Bounds on the magnetization curve of the spin-1/2 Heisenberg antiferromagnet on the doubled body-centred cubic lattice, J = (1, 1)

Spins 1/2 sit on the infinite doubled body-centred cubic lattice (two copies, or layers, joined site by site). Its 3D cell has two sites (A1, A2), and A1(1,0,0) is A1 shifted by (1,0,0) cells. Each cell's nine bonds form two symmetry classes:
class 1, J₁ = 1: A1–A1(1,0,0), A1–A1(0,1,0), A1–A1(0,0,1), A1–A1(1,1,1), A2–A2(1,0,0), A2–A2(0,1,0), A2–A2(0,0,1), A2–A2(1,1,1) (in a layer, making separate nets)
class 2, J₂ = 1: A1–A2 (rungs, making dimers)
H = Σ J Sᵢ·Sⱼ − h Σ Sᶻᵢ counts each bond once, with ħ = 1. Bound the ground-state energy per site e at every h ≥ 0, and the field h* at which all spins become polarized.

Decimal bounds and ranges are rounded outwards (lower ends down, upper ends up). Gaps come from the rounded bounds.

Let c₁, c₂ be the mean of ⟨S·S⟩ over each class, and m that of ⟨Sᶻ⟩. Then e = 4c₁ + (1/2)c₂ − hm. A piece with total spin T has Tᶻ ≤ T, so any rising line under its levels, plotted against T, is an operator inequality in Tᶻ. Averaged over the piece's symmetry copies, it holds for these means in any state. S₁, S₂, … are a piece's spins as listed, and a sum of spins shares its letter with its quantum number.

The bond A1–A1(1,0,0) has levels −3/4, 1/4 at T = 0, 1, so c₁ ≥ max[−3/4, 2m − 3/4].
The bond A1–A2 likewise gives c₂ ≥ max[−3/4, 2m − 3/4].
(a) On the eight-arm star {A1, A1(1,0,0), A1(−1,0,0), A1(0,1,0), A1(0,−1,0), A1(0,0,1), A1(0,0,−1), A1(1,1,1), A1(−1,−1,−1)}, K = S₂+…+S₉ and T = S₁+K give S₁·K = (1/2)T(T+1) − (1/2)K(K+1) − 3/8. Its lowest level for each T is −1, −3/2, −2, −5/2, 2 at T = 1/2, 3/2, 5/2, 7/2, 9/2, and Tᶻ averages to 9m. So
  8c₁ ≥ max[−5/2, (81/2)m − 73/4].

Minimizing e under these, with c₁ ≤ 1/4, c₂ ≤ 1/4 and |m| ≤ 1/2, gives a broken line:
h | optimal c₁, c₂ | optimal m | e ≥
0 to 1 | −5/16, −3/4 | 0 | −13/8
1 to 9 | −5/16, −5/16 | 7/32 | −45/32 − (7/32)h
above 9 | 1/4, 1/4 | 1/2 | 9/8 − (1/2)h
As e is concave in h, and its slope is at least −1/2, only the corners need proof, each by a positive combination of the inequalities:
  h = 0: e = (1/2)c₂ + 4c₁ ≥ −3/8 − 5/4 = −13/8
  h = 1: e = (1/2)(c₂ − 2m) + 4c₁ ≥ −3/8 − 5/4 = −13/8
  h = 9: e = 4(c₁ − 2m) + (1/2)(c₂ − 2m) ≥ −3 − 3/8 = −27/8

Trial states give upper bounds. In the cone state the spins have azimuth 0° at A1, 180° at A2, advancing by 180°, 180° and 180° per cell along the axes, and one polar angle θ. So e ≤ −(9/8) sin²θ + (9/8) cos²θ − (1/2)h cos θ, which is least at cos θ = (1/9)h, up to 1.
State 1 has all spins up: c₁ = 1/4, c₂ = 1/4 and m = 1/2, so e ≤ 9/8 − (1/2)h.

The pieces are added one at a time below. Gaps are relative to 1.125, the size of the trial energy at h = 0. The last column is what the inequalities allow once e is at most the trial energy, before that is rounded.
h | e ≥ from bonds | with (a) | e ≤ | gap | m over its saturated value
0 | −3.375 | −1.625 | −1.125 (cone) | 44% | ≤ 0.50
2 | −3.375 | −1.844 | −1.236 (cone) | 54% | ≤ 0.62
4 | −3.375 | −2.282 | −1.569 (cone) | 63% | ≤ 0.73
6 | −3.375 | −2.719 | −2.125 (cone) | 53% | 0.20 to 0.84
8 | −3.375 | −3.157 | −2.902 (cone) | 23% | 0.36 to 0.95

Above h = 9 the lower bound equals the polarized state's energy, so h* ≤ 9. The cone is lower than that state up to h = 9. So h* = 9 exactly.